Extinction rate of a population with infection, one-way infection and drift

Each site of an infinite chain is empty (0) or holds a particle (1). Strings of adjacent sites change as follows:
1 → 0 at rate 1
10 → 11 and 01 → 11 at rate 0.25 each
10 → 11 at rate 0.5
01 → 10 at rate 0.75
Bound the gap α above the empty state: the supremum of the rates at which the mean particle number decays exponentially from every finite start.

Bounds are rounded outwards (lower ones down, upper ones up). The percentage width comes from the printed bounds.

Let [w] count the occurrences of a pattern w, with * for any site, and let a prime denote the expected rate of change. Empty sites can be eliminated, as in [10] = [1] − [11]. Then
[1]′ = −[11]
[11]′ = [1] − 3.75[11] + 1.75[1*1] − [111]
[1*1]′ = 1.75[11] − 3.5[1*1] − [111] + 1.75[1**1] − [1*11]
[111]′ = [11] + [1*1] − 5.75[111] + 0.75[1*11] + [11*1] − [1111]

Lower bounds. These equations need not close. It is enough to find a combination F, at least a multiple of the particle number, with F′ ≤ −γF in every finite configuration; then α ≥ γ.
- F = [1] has F′ = −[11]. On the configurations 1, 11, 101, 111, 1001, 1011, 1101, 1111, −F′/F is 0, 0.50, 0, 0.67, 0, 0.33, 0.33, 0.75. In general −F′ = [11] ≥ 0, which does not show decay.
- F = 50[1] − 14[11] = 36[1] + 14[01] has F′ = −14[1] + 2.5[11] − 24.5[1*1] + 14[111]. On the configurations 1, 11, 101, 111, 1001, 1011, 1101, 1111, −F′/F is 0.28, 0.30, 0.53, 0.39, 0.28, 0.47, 0.47, 0.44. In general −F′ − 0.28F = 1.42[11] + 24.5[101] + 10.5[111] ≥ 0, so α ≥ 0.28.
- F = 15[1] − 5[11] − 2[1*1] + [111] = 9[1] + 4[01] + 2[001] + [011] has F′ = −5[1] + 1.25[11] − 0.75[1*1] + 1.25[111] − 3.5[1**1] + 2.75[1*11] + [11*1] − [1111]. On the configurations 1, 11, 101, 111, 1001, 1011, 1101, 1111, −F′/F is 0.33, 0.35, 0.38, 0.35, 0.45, 0.40, 0.45, 0.37. In general −F′ − 0.33F = 0.05[1] + 0.315[11] + 1.41[101] + 0.085[0110] + 3.5[1001] + 0.75[1011] + 2.5[1101] + 0.665[1111] ≥ 0, so α ≥ 0.33.

Upper bounds. Ending the process once its particles span more than 3 sites only speeds the decay. The shapes 1, 11, 101, 111 then have the generator G = [[−2,1,0,0], [2,−3.75,0.75,1], [2,0.75,−5.5,1], [0,2,1,−4.75]]. The vector f = (21, 24, 16, 16) has −Gf = (18, 20, 12, 12) ≤ 0.858f, so α ≤ 0.858. Widths 2, 4, 6, 9, 12 with f optimized give 1.22, 0.650, 0.482, 0.404, 0.3823 (the last in 4 s).

An F with F′ ≥ −γF likewise gives α ≤ γ. Linear programs over the patterns up to each length, verified in integers, give:
length | α ≥ | α ≤ | seconds
1 | none | 1.00 | 0.2
2 | 0.288 | 0.675 | 0.2
3 | 0.350 | 0.524 | 0.2
4 | 0.366 | 0.458 | 0.2
5 | 0.371 | 0.424 | 0.3
6 | 0.3726 | 0.405 | 0.4
8 | 0.3735 | 0.387 | 4

So 0.3735 ≤ α ≤ 0.3823, a width of 2.3% of the upper bound. Of the lengths tried, 2 is the first to prove exponential extinction.